Ising model on the stacked kagome lattice, with J₁, J₁′, J₂, Y and h

The infinite stacked kagome lattice consists of the integer points (x, y, z) with x and y not both even, with metric R² = x² + xy + y² + z². Each site has a spin σ = ±1, and H = Σ J σᵢσⱼ + Σ Y σᵢσⱼσₖσₗ − Σ h σᵢ, counting each pair once, with couplings labelled by symmetry class. Y acts on every image of the square (1,0,0), (0,1,0), (1,0,1), (0,1,1) (2 per site).

class | R² | example | pairs per site
1 | 1 | (1,0,0) to (0,1,0), Δz = 0 | 2
1′ | 1 | (1,0,0) to (1,0,1), Δz = ±1 | 1
2 | 2 | (0,1,0) to (1,0,1) | 4

Bound the ground-state energy per site, E₀, for (J₁, J₁′, J₂, Y, h) = (3, 1, −1, −1, 4), (4, 4, 3, 1, 29) and (4, 2, 1, 2, 21).

With spatial averages M = ⟨σ⟩, C = ⟨σᵢσⱼ⟩ and U = ⟨σᵢσⱼσₖσₗ⟩, the energy per site is E = 2J₁C₁ + J₁′C₁′ + 4J₂C₂ + 2YU − hM. An inequality that holds in every state of a small cluster can be averaged over all the cluster's symmetry images. That makes it a linear constraint on these moments in any configuration, periodic or not. Below, a, b, c, … are the values on a cluster's sites, in order, and brackets give the classes of their pairs. Each step adds a constraint that the last optimum violates, and minimizes E again. The steps were picked from a wider search, with the final certificate known.

For (3, 1, −1, −1, 4), E = −4M + 6C₁ + C₁′ − 4C₂ − 2U. Term by term, E ≥ −17 at the moments (M, C₁, C₁′, C₂, U) = (1, −1, −1, 1, 1).
On the pair a (1,0,0), b (0,1,0) [in class 1], L₁ = ⟨(1−a)(1−b)⟩ = 1 − 2M + C₁ ≥ 0. It was −2 at the last optimum; now linear programming gives E ≥ −13 at (0, −1, −1, 1, 1).
On the triangle a (1,0,0), b (0,1,0), c (1,1,1) [ab in class 1; ac, bc in 2], ⟨(a+b−c)²⟩ = 3 + 2C₁ − 4C₂ ≥ 1, as the sum is odd, so L₂ = 1 + C₁ − 2C₂ ≥ 0. It was −2; now E ≥ −9 at (0, −1, −1, 0, 1).
On (1,0,0), (0,1,0), (1,1,0) [all pairs in class 1], (a+b+c)² ≥ 1 gives L₃ = 1 + 3C₁ ≥ 0. It was −2; now E ≥ −23/3 at (1/3, −1/3, −1, 1/3, 1).
On (1,0,0), (1,0,1) [in class 1′], L₄ = ⟨(1−a)(1−b)⟩ = 1 − 2M + C₁′ ≥ 0. It was −2/3; now E ≥ −7 at (1/3, −1/3, −1/3, 1/3, 1).
On the square a (1,0,0), b (0,1,0), c (1,0,1), d (0,1,1), add these lines, whose means follow the arrows:
  −2(a + b + c + d) → −8M
  ab + cd → 2C₁
  ac + bd → 2C₁′
  ad + bc → 2C₂
  −abcd → −U
Over 2⁴ states the least sum is −3, so L₅ = 3 − 8M + 2C₁ + 2C₁′ + 2C₂ − U ≥ 0. It was −4/3; now E ≥ −19/3 at (1/3, −1/3, 1/3, 1/3, 1).
The certificate is E + 19/3 = (5/2)L₂ + (5/6)L₃ + (1/2)L₅ + (3/2)(1 − U), in which no term is negative. From above, a search of periodic cells suggests σ = −1 only where x + y + z ≡ 0 mod 2 (6-site cell). Per cell 8 of 12, 6 of 6 and 8 of 24 pairs are antiparallel, and the moments are (0, −1/3, −1, 1/3, 1), so E₀ = −19/3.
Relative to the ordering energy (a uniformly random configuration’s energy minus this one’s), 19/3, the gap went 168%, 105%, 42%, 21%, 11%, 0, and dropping one constraint reopens it to 53% (L₂), 26% (L₃) or 11% (L₅). The simpler choice of σ = +1 everywhere has moments (1, 1, 1, 1, 1), so the certificate's nonzero term is L₃ = 4, and it lies (5/6)·4 = 10/3 above the lower bound.

For (4, 4, 3, 1, 29), E = −29M + 8C₁ + 4C₁′ + 12C₂ + 2U. With L₁ to L₅, E ≥ −49/2 at (1/2, 0, 1, −1, −1).
On (0,1,0), (1,0,1) [in class 2], L₆ = ⟨(1−a)(1−b)⟩ = 1 − 2M + C₂ ≥ 0. It was −1; now E ≥ −58/3 at (0, −1/3, −2/3, −1, −1).
On the sites of L₂, (a+b+c)² ≥ 1 gives L₇ = 1 + C₁ + 2C₂ ≥ 0. It was −4/3; now E ≥ −55/3 at (1/3, −1/3, 0, −1/3, −1).
On a (1,0,0), b (0,1,0), c (1,1,0), d (1,0,1), e (0,1,1), add:
  −2(a + b + d + e) − 4c → −12M
  2(ac + bc) + ab + de → 6C₁
  ad + be → 2C₁′
  2(cd + ce) + ae + bd → 6C₂
  abde → U
Over 2⁵ states the least sum is −5, so L₈ = 5 − 12M + 6C₁ + 2C₁′ + 6C₂ + U ≥ 0. It was −4; now E ≥ −113/8 at (5/8, 1/4, 1/4, 1/4, −1).
On a (1,0,0), b (0,1,0), c (1,1,0), d (1,0,1), e (0,1,1), f (1,1,1) [ab, ac, bc, de, df, ef in 1; ad, be, cf in 1′; ae, af, bd, bf, cd, ce in 2], ⟨(a+b+c+d+e+f−3)²⟩ = 15 − 36M + 12C₁ + 6C₁′ + 12C₂ ≥ 1, so L₉ = 7 − 18M + 6C₁ + 3C₁′ + 6C₂ ≥ 0. It was −1/2; now E ≥ −83/6 at (1/2, 1/3, 0, 0, −1).
On the square a (1,0,0), b (0,1,0), c (1,0,1), d (0,1,1) [ab, cd in 1; ac, bd in 1′; ad, bc in 2; abcd in U], ⟨(1−a)(1+b)(1+c)(1−d) + (1+a)(1−b)(1−c)(1+d)⟩ = 2 − 4C₁ − 4C₁′ + 4C₂ + 2U, so L₁₀ = 1 − 2C₁ − 2C₁′ + 2C₂ + U ≥ 0. It was −2/3; now E ≥ −79/6 at (1/2, 1/6, 0, 1/6, −1).
On the sites of L₁₀, ⟨(1−a)(1+b)(1−c)(1+d) + (1+a)(1−b)(1+c)(1−d)⟩ = 2 − 4C₁ + 4C₁′ − 4C₂ + 2U, so L₁₁ = 1 − 2C₁ + 2C₁′ − 2C₂ + U ≥ 0. It was −2/3; now E ≥ −13 at (1/3, 1/3, −1/3, −1/3, −1/3).
The certificate is E + 13 = L₄ + (3/4)L₈ + L₉ + L₁₀ + (1/4)L₁₁. Take σ = −1 only at (1,0,0), (1,1,0), with periods (2,0,0), (0,2,0), (0,0,2) (6-site cell). Per cell 4 of 12, 4 of 6 and 16 of 24 pairs are antiparallel, which matches the optimum, so E₀ = −13.
Relative to the ordering energy, 13, the gap went 88%, 49%, 41%, 8.7%, 6.4%, 1.3%, 0, and dropping one constraint reopens it to 7.9% (L₈), 6.2% (L₉), 5.1% (L₁₀) or 1.3% (L₁₁). Dropping just L₄ costs nothing. For general couplings the multipliers are 3J₁′ + 12J₂ − 3J₁ − 6Y − h on L₄, (2J₁′ + 8J₂ − h)/4 on L₈, (J₁ − 2J₁′ − 8J₂ + 2Y + h)/3 on L₉, (2J₂ − J₁)/2 on L₁₀ and (2J₁ − 2J₁′ − 12J₂ + 8Y + h)/4 on L₁₁. Varying Y alone, the proof holds for 7/8 ≤ Y ≤ 7/6.

For (4, 2, 1, 2, 21), E = −21M + 8C₁ + 2C₁′ + 4C₂ + 4U. With L₁ to L₁₁, E ≥ −13 at (1/2, 0, 1/4, 1/4, −1).
On a (1,0,0), b (0,1,0), c (1,1,0), d (1,0,1), e (0,1,1), f (1,1,1), add:
  abde + acdf + bcef → 3U
Over 2⁶ states the least sum is −1, so L₁₂ = 1 + 3U ≥ 0. It was −2; now E ≥ −32/3 at (2/3, 1/3, 1/3, 1/3, −1/3).
The certificate is E + 32/3 = (9/2)L₁ + (3/8)L₄ + (5/8)L₉ + (1/8)L₁₀ + (31/24)L₁₂. Take σ = −1 only at (1,1,0), with periods (2,0,0), (0,2,0), (0,0,2) (6-site cell). Per cell 4 of 12, 2 of 6 and 8 of 24 pairs are antiparallel, which matches the optimum, so E₀ = −32/3.
Relative to the ordering energy, 32/3, the gap went 22%, 0, and dropping one constraint reopens it to 16% (L₁), 3.1% (L₉) or 22% (L₁₂). Dropping just L₄ or L₁₀ costs nothing. For general couplings the multipliers are (h − 2J₁′ − 8J₂)/2 on L₁, (2J₁′ + 3h − 12J₁ − 16J₂)/8 on L₄, (4J₁ + 2J₁′ + 16J₂ − h)/24 on L₉, (h − 4J₁ − 2J₁′)/8 on L₁₀ and (4J₁ + 2J₁′ + 16Y − h)/24 on L₁₂. Varying h alone, the proof holds for 20 ≤ h ≤ 36. Below 20 the structure is beaten by σ = −1 only at (0,1,0), (1,1,1), with periods (2,0,0), (0,2,0), (0,0,2) (6-site cell), with moments (1/3, −1/3, −1/3, 1/3, −1/3).

The searches whose results were kept took 0.9 s.